A sum of squares for free fermions on two tetrahedra that share a corner

The c are fermion operators, and n = c†c. There are N particles. Enclose the lowest eigenvalue E₀ of
  (a) H = −(c†₁c₂ + c†₁c₃ + 2c†₁c₄ + c†₂c₃ + 2c†₂c₄ + 2c†₃c₄ + 2c†₄c₅ + 2c†₄c₆ + 2c†₄c₇ + c†₅c₆ + c†₅c₇ + c†₆c₇ + h.c.); N = 3
  (b) H = 3n₄ + (2c†₁c₂ + 2c†₁c₃ + 2c†₁c₄ + 2c†₂c₃ + 2c†₂c₄ + 2c†₃c₄ + 2c†₄c₅ + 2c†₄c₆ + 2c†₄c₇ + 2c†₅c₆ + 2c†₅c₇ + 2c†₆c₇ + h.c.); N = 5

Bounds are rounded outwards (lower ones down, upper ones up). Unless stated otherwise, percentages come from the rounded numbers as printed.

(a) The aim is to write the energy as a constant plus squares A†A, whose means cannot be negative. H is unchanged by complex conjugation and the site permutations (1 5 2 6 3 7) and (1 2). Average the ground state over the group that these generate, and write ≃ between operators that then have equal means. Then H ≃ −12c†₁c₂ − 24c†₁c₄. Take
  A₁ = 3c₁ + 3c₂ + 2c₃ − 7c₄ + 2c₅ + c₆ + c₇
    A₁†A₁ = 9n₁ + 9n₂ + 4n₃ + 49n₄ + 4n₅ + n₆ + n₇ + (9c†₁c₂ + 6c†₁c₃ − 21c†₁c₄ + 6c†₁c₅ + 3c†₁c₆ + 3c†₁c₇ + 6c†₂c₃ − 21c†₂c₄ + 6c†₂c₅ + 3c†₂c₆ + 3c†₂c₇ − 14c†₃c₄ + 4c†₃c₅ + 2c†₃c₆ + 2c†₃c₇ − 14c†₄c₅ − 7c†₄c₆ − 7c†₄c₇ + 2c†₅c₆ + 2c†₅c₇ + c†₆c₇ + h.c.) ≃ 28n₁ + 49n₄ + 52c†₁c₂ − 168c†₁c₄ + 64c†₁c₅
  A₂ = 5c†₁ + 6c†₂ + 5c†₃ + 6c†₄ + c†₅
    A₂†A₂ = 123 − 25n₁ − 36n₂ − 25n₃ − 36n₄ − n₅ − (30c†₁c₂ + 25c†₁c₃ + 30c†₁c₄ + 5c†₁c₅ + 30c†₂c₃ + 36c†₂c₄ + 6c†₂c₅ + 30c†₃c₄ + 5c†₃c₅ + 6c†₄c₅ + h.c.) ≃ 123 − 87n₁ − 36n₄ − 170c†₁c₂ − 204c†₁c₄ − 32c†₁c₅
  (Σn − 3) ≃ −3 + 6n₁ + n₄, whose mean is 0
Let W = A₁†A₁ + 2A₂†A₂ + 24(Σn − 3), and compare it with the energy term by term:
operator | coefficient in W | in 24H
c†₁c₂ | 52 + 2·(−170) = −288 | −288
c†₁c₄ | −168 + 2·(−204) = −576 | −576
n₁ | 28 + 2·(−87) + 24·6 = −2 | 0
c†₁c₅ | 64 + 2·(−32) = 0 | 0
n₄ | 49 + 2·(−36) + 24 = 1 | 0
1 | 2·123 + 24·(−3) = 174 | 0
So 24H ≃ W − 174 + 2n₁ − n₄. As ⟨W⟩ ≥ 0 and products of n's have means in [0, 1] and the other terms in [−½, ½], E₀ ≥ (−174 − 1)/24 = −175/24 ≥ −7.2917.

For an upper bound, take the product (unnormalized; a ket lists its sites' occupations, and its own creation operators stand in the order of those sites):
  4|100100⟩ + 5|100010⟩ + 5|100001⟩ + 4|010100⟩ + 5|010010⟩ + 5|010001⟩ + 4|001100⟩ + 5|001010⟩ + 5|001001⟩ + 5|000110⟩ + 5|000101⟩ on sites 1, 2, 3, 4, 6 and 7, with ⟨c†₁c₂⟩ = ⟨c†₁c₃⟩ = ⟨c†₂c₃⟩ = 33/124, ⟨c†₁c₄⟩ = ⟨c†₂c₄⟩ = ⟨c†₃c₄⟩ = 25/124, ⟨c†₄c₆⟩ = ⟨c†₄c₇⟩ = 15/62, ⟨c†₆c₇⟩ = 25/62
  |1⟩ on site 5
The blocks are created one after another. Between two of them, hopping has mean 0, and densities are independent. This gives −6·(33/124) − 12·(25/124) − 8·(15/62) − 2·(25/62) = −419/62 from the hopping. So ⟨H⟩ = −419/62 ≤ −6.7580.

Hence −7.2917 ≤ E₀ ≤ −6.7580, a gap of 7.9% of the energy that the trial state gains by hopping (6.758). Numerically (uncertified) E₀ ≈ −7.0000, so the lower bound has 55% of the slack. Of the unrounded lower bound's slack in the ground state, in shares rounded to add up, the squares in turn hold 49%, 30%, and the leftover terms 21%.

(b) Average as before. Then H ≃ 3n₄ + 24c†₁c₂ + 24c†₁c₄. Take
  A₁ = 8c₁ + 8c₂ + 8c₃ + 9c₄
    A₁†A₁ = 64n₁ + 64n₂ + 64n₃ + 81n₄ + (64c†₁c₂ + 64c†₁c₃ + 72c†₁c₄ + 64c†₂c₃ + 72c†₂c₄ + 72c†₃c₄ + h.c.) ≃ 192n₁ + 81n₄ + 384c†₁c₂ + 432c†₁c₄
  A₂ = c†₆ − c†₇
    A₂†A₂ = 2 − n₆ − n₇ + (c†₆c₇ + h.c.) ≃ 2 − 2n₁ + 2c†₁c₂
  (Σn − 5) ≃ −5 + 6n₁ + n₄, whose mean is 0
Let W = A₁†A₁ + 24A₂†A₂ − 24(Σn − 5):
operator | in W | in 18H
c†₁c₂ | 384 + 24·2 = 432 | 432
c†₁c₄ | 432 | 432
n₄ | 81 − 24 = 57 | 54
n₁ | 192 + 24·(−2) − 24·6 = 0 | 0
1 | 24·2 − 24·(−5) = 168 | 0
So 18H ≃ W − 168 − 3n₄. Thus E₀ ≥ (−168 − 3)/18 = −19/2 = −9.5.

For an upper bound, fill the orthogonal orbitals (0, 0, 0, 0, −1, 0, 1), (−1, 1, 0, 0, 0, 0, 0), (−1, −1, 2, 0, 0, 0, 0), (0, 0, 0, 0, −1, 2, −1) and (−1, −1, −1, 3, −1, −1, −1). Then γᵢⱼ = ⟨c†ᵢcⱼ⟩ is the sum of vᵢvⱼ/|v|² over the orbitals v, so γ₁₁ = γ₂₂ = γ₃₃ = γ₅₅ = γ₆₆ = γ₇₇ = 11/15, γ₄₄ = 3/5, γ₁₂ = γ₁₃ = γ₂₃ = γ₅₆ = γ₅₇ = γ₆₇ = −4/15, γ₁₄ = γ₂₄ = γ₃₄ = γ₄₅ = γ₄₆ = γ₄₇ = −1/5. This gives 24·(−4/15) + 24·(−1/5) = −56/5 from the hopping and 3·(3/5) = 9/5 from the site terms. So ⟨H⟩ = −47/5 = −9.4.

Hence −9.5 ≤ E₀ ≤ −9.4, a gap of 0.89% of the energy that the trial state gains by hopping (11.2). Numerically E₀ ≈ −9.4244, so the lower bound has 76% of the slack. The squares hold 1%, 0%, and the leftover terms 99%.